A quadrilateral in the magnetic field B = 4

The vertices are (0, 0), (4, 0), (5, 1) and (0, 1). Bound the lowest eigenvalue λ₁ of the continuum (−i∇ − A)², with curl A = B and hard walls.

Bounds, including that on |A|, are rounded outwards (lower ones down, upper ones up). Percentages come from the printed bounds.

The flux is 4×4.5/2π = 2.86 quanta. Take A = B(−0.9y + 0.5, 0.1x − 0.2).

corner | A/B | squared
(0, 0) | (0.5, −0.2) | 0.29
(4, 0) | (0.5, 0.2) | 0.29
(5, 1) | (−0.4, 0.3) | 0.25
(0, 1) | (−0.4, −0.2) | 0.2

So |A| ≤ 0.539B, and by the triangle inequality no √λₙ moves faster than 0.539 per unit of B. If the bound so carried for level n exceeds Ritz value n − 1, Lehmann–Goerisch restores tight lower bounds below n. Each step thus spends at least one level. At B = 0, where Lehmann–Goerisch starts the chain from Liu's bound on a higher level, 10.391 ≤ λ₁ ≤ 10.392. Each row carries one bound to the next field, checks it against the Ritz value below it, and encloses λ₁ there.

at the old B | new B | carried bound | Ritz | λ₁
λ₁₂ ≥ 47.74 | 0.4 | (√47.74 − 0.2156)² ≥ 44.80 | λ₁₁ ≤ 44.53 | 10.39 to 10.40
λ₁₁ ≥ 44.40 | 0.72 | (√44.40 − 0.17248)² ≥ 42.13 | λ₁₀ ≤ 41.92 | 10.40 to 10.41
λ₁₀ ≥ 41.85 | 0.82 | (√41.85 − 0.0539)² ≥ 41.15 | λ₉ ≤ 40.93 | 10.41 to 10.42
λ₉ ≥ 40.75 | 0.88 | (√40.75 − 0.03234)² ≥ 40.33 | λ₈ ≤ 40.05 | 10.41 to 10.42
λ₈ ≥ 40.00 | 1.74 | (√40.00 − 0.46354)² ≥ 34.35 | λ₇ ≤ 34.17 | 10.48 to 10.49
λ₇ ≥ 34.11 | 2.76 | (√34.11 − 0.54978)² ≥ 27.99 | λ₆ ≤ 27.87 | 10.62 to 10.63
λ₆ ≥ 27.81 | 3.72 | (√27.81 − 0.51744)² ≥ 22.62 | λ₅ ≤ 22.50 | 10.81 to 10.82
λ₅ ≥ 22.45 | 4 | (√22.45 − 0.15092)² ≥ 21.04 | λ₄ ≤ 18.19 | 10.8801 to 10.8802

After 8 steps with 701 quintic functions (1.9 s), 10.8801 ≤ λ₁ ≤ 10.8802, a width of 0.020% of the magnetic shift, which is about 10.8802 − 10.391 = 0.4892. Also 12.35 ≤ λ₂ ≤ 12.36 and 14.79 ≤ λ₃ ≤ 14.80. The Landau bound λ₁ ≥ B reaches 37% of λ₁, and the diamagnetic bound, which is the field-free 10.391, reaches 96%. Uncertified, the field-free state has the position covariance C ≈ [0.620, 0.0009; 0.0009, 0.0327], so its shift B² det C/tr C ≈ 0.497 in the best linear gauge is 1.02 times the true one.